Barta bounds for the odd (0,2) level of charges 1 and 1 in a plane at R = 12

An electron in ℝ² has H = −½Δ − 1/r_A − 1/r_B in atomic units, with A and B fixed 12 apart. With ξ = (r_A+r_B)/12 and η = (r_B−r_A)/12, the odd (0,2) state is y f(ξ)g(η), y being the coordinate across the axis, where f has no node and g has 2 nodes. We enclose its energy E without any integral.

Bounds are rounded outwards (lower ones down, upper ones up). Gaps come from the printed bounds.

For E = −(1/72)p², 2r_Ar_B(H−E) acts on fg as the sum of
X = −(ξ²−1)∂² − 3ξ∂ + p²(ξ²−1) − 24ξ and Y = −(1−η²)∂² + 3η∂ + p²(1−η²).
X's lowest eigenvalue α and Y's third β grow with p and cancel at this level, so α + β ≥ 0 at some p proves E ≥ −(1/72)p². Barta's inequality, applied between the nodes, keeps them within the ranges of Xf/f and Yg/g for trial functions with the right numbers of nodes. These ratios have poles unless Xf and Yg vanish at the nodes.

From below, take p = 3.692, t = (ξ−1)/(ξ+1) in [0,1), and f = (ξ+1)^(1.751) e^(−3.692ξ)h(t). Then Xf/f has the term (7.384×3.251 − 24)ξ ≥ 0.005384, and the rest is −15.5559 − 3.9415t − [t(1−t)²h″ + (1.5 − 13.266t − 3.002t²)h′]/h. Put h = exp(∫v dt) with v = 0.286. That makes the rest
−15.9849 − 0.2292t + 1.0222t² − 0.0818t³,
whose turning and end values are −15.9849 at t = 0, −15.9979 at 0.11 and −15.2737 at 1. Adding the ξ term's 0.005384, α ≥ −15.993.
Put g = (η+0.683)(η−0.683)exp(∫v dη) with v = ℓ + (η+0.683)(η−0.683)(−0.359η + 0.095η³), where ℓ ≈ 1.7397η has the least degree that makes Yg vanish at −0.683 and 0.683. Then Yg/g = 13.6309 − 13.6309η² − (1−η²)(1.9072 + 2.4274η² − 1.0634η⁴ + 0.5250η⁶ − 0.0766η⁸ + 0.0090η¹⁰) + 3η(1.9072η − 0.4033η³ + 0.095η⁵) − (−4.2873 − 8.3949η² + 1.816η⁴ − 0.38η⁶), the last bracket coming from differentiating the factor (η+0.683)(η−0.683). That is
16.0110 − 0.0346η² + 0.4649η⁴ − 0.9234η⁶ + 0.6017η⁸ − 0.0857η¹⁰ + 0.0090η¹²,
whose turning and end values are 16.0110 at η = 0, 16.0103 at ±0.21, 16.0300 at ±0.75, 16.0286 at ±0.87 and 16.0429 at ±1. So β ≥ 16.010, α + β ≥ 0.017, and E ≥ −(1/72)(3.692)² ≥ −0.18932. Here and below, coefficients are shown rounded, but each step and value uses the exact ones.

From above, take p = 3.67, and f = (ξ+1)^(1.76) e^(−3.67ξ)h(t). Then Xf/f has the term (7.34×3.26 − 24)ξ ≤ −0.0716, and the rest is −15.5584 − 3.9776t − [t(1−t)²h″ + (1.5 − 13.16t − 3.02t²)h′]/h. Put h = exp(∫v dt) with v = 0.25. That makes the rest
−15.9334 − 0.7501t + 0.88t² − 0.0625t³,
whose turning and end values are −15.9334 at t = 0, −16.0984 at 0.45 and −15.8660 at 1. Adding the ξ term's −0.0716, α ≤ −15.937.
Put g = (η+0.68)(η−0.68)exp(∫v dη) with v = ℓ + (η+0.68)(η−0.68)(−0.34η + 0.08η³), where ℓ ≈ 1.7089η has the least degree that makes Yg vanish at −0.68 and 0.68. Then Yg/g = 13.4689 − 13.4689η² − (1−η²)(1.8661 + 2.3513η² − 1.0070η⁴ + 0.4407η⁶ − 0.0603η⁸ + 0.0064η¹⁰) + 3η(1.8661η − 0.3770η³ + 0.08η⁵) − (−4.3253 − 8.1955η² + 1.68η⁴ − 0.32η⁶)
= 15.9281 − 0.1604η² + 0.5473η⁴ − 0.8877η⁶ + 0.5010η⁸ − 0.0667η¹⁰ + 0.0064η¹²,
which runs from 15.9281 at η = 0 to 15.8680 at ±1. So β ≤ 15.929, α + β ≤ −0.008, and E ≤ −(1/72)(3.67)² ≤ −0.1870.

At p = 3.692, α's floor −15.993 becomes −19.50 without the coefficient 0.286. At p = 3.692, β's floor 16.010 becomes 13.30 with the node ±0.683 at ±0.633, 14.84 with the node ±0.683 at ±0.733, 15.49 without the coefficient −0.359 and 15.89 without the coefficient 0.095. Without (ξ+1)^(1.751), Xf/f would fall like −12.924ξ and give no bound.

Tuning p, the nodes and the polynomials in the two exponents, of the listed degrees in t and η, gives these bounds on E. It starts from a fit to the finite-difference results below. The slack is how far the floors lie under α and β at the true p.
degrees | lower | upper | gap/(−E) | slack under α, β | time
0, 2 | −0.225 | −0.181 | 23% | 4, 0.4 | 30 ms
0, 4 | −0.220 | −0.183 | 20% | 4, 0.03 | 50 ms
1, 6 | −0.18906 | −0.18817 | 0.47% | 0.006, 0.002 | 60 ms
1, 8 | −0.18904 | −0.18820 | 0.44% | 0.006, 0.0002 | 80 ms
2, 10 | −0.188990 | −0.188976 | 0.0074% | 0.001, 2×10⁻⁵ | 90 ms
3, 14 | −0.18897882 | −0.18897842 | 0.00021% | 4×10⁻⁶, <10⁻⁶ | 0.1 s

Finite differences, uncertified, give E ≈ −0.188979 and α = −β ≈ −16.00, with g vanishing at η ≈ ±0.682.